Bound states of a network with eight attractive vertices and two leads

The wires are AB, BC, BK, CD, CF, DE, DG, EH, GI, HI, HJ, JK, JL of length 1. Half-infinite leads start at D and K. A continuous ψ has the energy ∫ψ′² + Σαψ(vertex)², with α = −3/2 at B, C, E, H and I; α = −1 at J and K; α = −1/2 at G; α = 0 at A, D, F and L. Count the levels λ = −κ² below the continuum, and bound them.

Bounds on λ and κ are rounded outwards (lower ones down, upper ones up), and for the supersolution κ coth κℓ is rounded down and κ/sinh κℓ up. Percentages and factors come from the printed bounds, and are rounded up.

For given vertex values, named after the vertices, the least energy is approached with ψ linear on the wires and nearly constant on the leads:

A² + 3B²/2 + 3C²/2 + 3D² + E²/2 + F² + 3G²/2 + 3H²/2 + I²/2 + 2J² + K² + L² − 2AB − 2BC − 2BK − 2CD − 2CF − 2DE − 2DG − 2EH − 2GI − 2HI − 2HJ − 2JK − 2JL
= (A − B)² + (F − C)² + (L − J)² + (1/2)(B − 2C − 2K)² − (3/2)(C + 2D/3 + 4K/3)² + (1/2)(E − 2D − 2H)² + (3/2)(G − 2D/3 − 2I/3)² − (1/6)(I + 4D + 6H)² + (11/3)(D + 6H/11 + 4K/11)² + (97/22)(H − 22J/97 − 16K/97)² + (75/97)(J − 113K/75)² − (52/75)K².

With three negative squares, there are exactly three negative levels.

Cutting every wire at its midpoint lowers all levels, and forcing ψ = 0 at a vertex's neighbours raises the lowest. Either way, each attractive vertex is left at the centre of a star, whose κ solves one equation.

vertex | cut star | pinned star
B, C, H | κ[3 tanh(κ/2)] = 3/2, κ ≤ 1.044 | unbound: Σ1/ℓ = 3 ≥ 3/2
E, I | κ[2 tanh(κ/2)] = 3/2, κ ≤ 1.307 | unbound: Σ1/ℓ = 2 ≥ 3/2
G | κ[2 tanh(κ/2)] = 1/2, κ ≤ 0.723 | unbound: Σ1/ℓ = 2 ≥ 1/2
J | κ[3 tanh(κ/2)] = 1, κ ≤ 0.84 | unbound: Σ1/ℓ = 3 ≥ 1
K | κ[1 + 2 tanh(κ/2)] = 1, κ ≤ 0.624 | unbound: Σ1/ℓ = 2 ≥ 1

So λ₁ ≥ −1.71. No pinned star binds, though the network does.

For given vertex values, the least energy plus κ²∫ψ² is a quadratic form. Its matrix Q has the diagonal α + κ×(leads) + Σκ coth κℓ and the off-diagonals −κ/sinh κℓ. At κ = 0.99, (κ coth κℓ, κ/sinh κℓ) is (1.307, 0.854) for ℓ = 1. Rounded down and applied to (8, 11, 12, 14, 41, 8, 26, 39, 50, 18, 10, 12), Q gives

A: 1.307×8 − 0.854×11 = 1.062
B: 2.421×11 − 0.854×(8 + 12 + 10) = 1.011
C: 2.421×12 − 0.854×(11 + 14 + 8) = 0.87
D: 4.911×14 − 0.854×(12 + 41 + 26) = 1.288
E: 1.114×41 − 0.854×(14 + 39) = 0.412
F: 1.307×8 − 0.854×12 = 0.208
G: 2.114×26 − 0.854×(14 + 50) = 0.308
H: 2.421×39 − 0.854×(41 + 50 + 18) = 1.333
I: 1.114×50 − 0.854×(26 + 39) = 0.19
J: 2.921×18 − 0.854×(39 + 10 + 12) = 0.484
K: 2.604×10 − 0.854×(11 + 18) = 1.274
L: 1.307×12 − 0.854×18 = 0.312

Such a positive vector with no negative row (a supersolution) makes Q positive semidefinite, so λ₁ ≥ −0.9801. In general Q has one negative pivot for each level below −κ². Take the pivots from A to L.

At κ = 0.979 they are 1.30, 1.84, 2.00, 4.52, 0.939, 0.900, 1.90, 1.60, 0.182, 1.10, 1.09, 0.057, and at 0.978 the negative one is L's −0.046, so −0.9585 ≤ λ₁ ≤ −0.9564.
At κ = 0.701 they are 1.16, 1.24, 1.29, 3.52, 0.575, 0.323, 1.29, −0.020, 93.0, 2.55, 0.054, 0.165, and at 0.7 the negative ones are H's −0.038 and L's −0.16, so −0.4915 ≤ λ₂ ≤ −0.4900.
At κ = 0.227 they are 1.02, 0.585, −0.129, 10.9, 0.444, 2.23, 1.11, −2.29, 0.896, 1.88, 0.782, 0.00069, and at 0.226 the negative ones are C's −0.13, H's −2.3 and L's −0.0021, so −0.05153 ≤ λ₃ ≤ −0.05107.

Against those upper bounds, κ² of the deepest cut stars overstates the binding energies by at most 79%, a factor of 3.5 and a factor of 22, and the supersolution, with κ set just above the numerical ground state's, overstates the first by at most 2.5%.

With R the inverse of the zero-energy form's matrix, changing one α by −1/Rᵥᵥ makes that form singular, and a level passes through zero.

vertex | α | Rᵥᵥ | the count becomes
A | 0 | 12/13 | 4 for α < −13/12 ≈ −1.08
B | −3/2 | −1/13 | 2 for α ≥ 23/2
C | −3/2 | −22/13 | 2 for α ≥ −10/11 ≈ −0.909
D | 0 | −3/13 | 2 for α ≥ 13/3
E | −3/2 | 42/13 | 4 for α < −38/21 ≈ −1.81
F | 0 | −9/13 | 2 for α ≥ 13/9 ≈ 1.44
G | −1/2 | 10/13 | 4 for α < −9/5
H | −3/2 | −1/13 | 2 for α ≥ 23/2
I | −3/2 | 30/13 | 4 for α < −29/15 ≈ −1.93
J | −1 | −103/52 | 2 for α ≥ −51/103 ≈ −0.495
K | −1 | −75/52 | 2 for α ≥ −23/75 ≈ −0.307
L | 0 | −51/52 | 2 for α ≥ 52/51 ≈ 1.02